Stability against breakup of charges (+3, −2, +3, −2, −2) of masses (2, 2, 1.5, 1, 1)

Five point charges move in continuous three-dimensional space, with H = Σ pᵢ²/2mᵢ + Σᵢ<ⱼ qᵢqⱼ/rᵢⱼ and ħ = 1. Particles 1 to 5 have charges +3, −2, +3, −2, −2 and masses 2, 2, 1.5, 1, 1. E is the bottom of the spectrum, at zero total momentum, with identical particles symmetric in space. Labels such as 12 name groups of particles. Is there a bound state, and by how much?

All bounds are rounded outwards (lower ones down, upper ones up). Percentages come from the printed numbers and, except the first trial function's, are rounded down.

By the HVZ theorem the continuum starts at the lowest breakup into two fragments. A trial energy proves binding only against lower bounds on those. A fragment with no attraction counts as 0, and a pair with attraction −g/r and ν = 1/mᵢ + 1/mⱼ has −g²/(2ν). Triples are bounded below by a verified local energy (Barta) or by their pairs, and quadruples by a splitting into triples. Upper bounds come from Gaussians or from their own breakups. Rounded outwards:
12: g = 6, ν = 1, energy −18
14, 15: g = 6, ν = 1.5, energy −12
23: g = 6, ν = 7/6, energy [−15.429, −15.428]
34, 35: g = 6, ν = 5/3, energy −10.8
123: [−18.027, −18.000], not shown to be below its pair 12
124, 125: [−20.380, −20.329], at least 12% below its pair 12
134, 135: [−12.023, −12.000], not shown to be below its pair 14
145: [−15.576, −15.533], at least 29% below its pair 14
234, 235: [−17.736, −17.689], at least 14% below its pair 23
345: [−14.051, −14.016], at least 29% below its pair 34
1234, 1235: [−30.987, −28.800]
1245: [−21.483, −20.329]
1345: [−24.873, −22.800]
2345: [−18.828, −17.689]

The breakups, up to symmetry, are:
fragments | their charges | energy
345 + 12 | −1, +1 | [−32.051, −32.016]
124 + 35 | −1, +1 | [−31.180, −31.129]
145 + 23 | −1, +1 | [−31.005, −30.961]
234 + 15 | −1, +1 | [−29.736, −29.689]
1234 + 5 | +2, −2 | [−30.987, −28.800]
1345 + 2 | +2, −2 | [−24.873, −22.800]
1245 + 3 | −3, +3 | [−21.483, −20.329]
123 + 45 | +4, −4 | [−18.027, −18.000]
2345 + 1 | −3, +3 | [−18.828, −17.689]
134 + 25 | +4, −4 | [−12.023, −12.000]
245 + 13 | −6, +6 | 0
The lowest is 345 + 12. If the lowest breakup has oppositely charged fragments, their 1/r tail binds them. Here every breakup is of that type. So the system is bound whatever a trial function gives.

A first trial function is exp(−Σ aᵢⱼrᵢⱼ²), with a₁₂ = 10, a₁₄ = a₁₅ = 0.14, a₂₃ = 0.13, a₃₄ = a₃₅ = 2.1 and the rest zero. Its kinetic energy is (3/2)Σaν ≈ (3/2)(10 × 1 + 2 × 0.14 × 1.5 + 0.13 × 7/6 + 2 × 2.1 × 5/3) ≈ 26.4. Each ⟨1/r⟩ is √(8/(πΩ)), where Ω is the pair's resistance in a network of conductances aᵢⱼ: Ω₁₂ = 0.09914, Ω₁₃ = 2.559, Ω₁₄ = Ω₁₅ = 2.695, Ω₂₃ = 2.592, Ω₂₄ = Ω₂₅ = 2.733, Ω₃₄ = Ω₃₅ = 0.4564, Ω₄₅ = 0.8929. The potential energy is −6 × 5.068 + 9 × 0.9976 − 12 × 0.9721 − 6 × 0.9912 + 8 × 0.9653 − 12 × 2.362 + 4 × 1.689 ≈ −52.9. The total, about −26.5, is 17% short of −32.051.

Sums of such Gaussians, symmetrized and with every aᵢⱼ locally optimized as a random search adds terms, under a growing cap on their widths, give in ball arithmetic the upper bounds U. Margins are relative, and rounded down.
Gaussians | U | margin below −32.051 | below −32.016 (no proof) | seconds
1 | −28.0 | −12.7% | −12.6% | 0.03
4 | −31.8 | −0.784% | −0.675% | 0.1
12 | −33.7 | 5.14% | 5.25% | 0.6
35 | −34.541 | 7.76% | 7.88% | 1.9
100 | −34.771 | 8.48% | 8.60% | 6.0
300 | −34.813 | 8.61% | 8.73% | 28

U first passes −32.051 with 12 Gaussians. The system is bound, by at least 2.76. A separate splitting of H into triples gives E ≥ −45.65, so the binding energy is at most 13.7.

In the last trial state (⟨1/r⟩ is rounded so as to raise the energy, and ⟨r⟩ is uncertified):
pairs | qᵢqⱼ | ⟨1/r⟩ | ⟨r⟩ | ⟨r⟩ of the pair alone
12 | −6 | 4.5805 | 0.359 | 0.250
13 | +9 | 2.0708 | 0.602 | –
14, 15 | −6 | 2.7172 | 0.560 | 0.375
23 | −6 | 3.2007 | 0.501 | 0.292
24, 25 | +4 | 2.1405 | 0.618 | –
34, 35 | −6 | 2.7961 | 0.538 | 0.417
45 | +4 | 1.8653 | 0.696 | –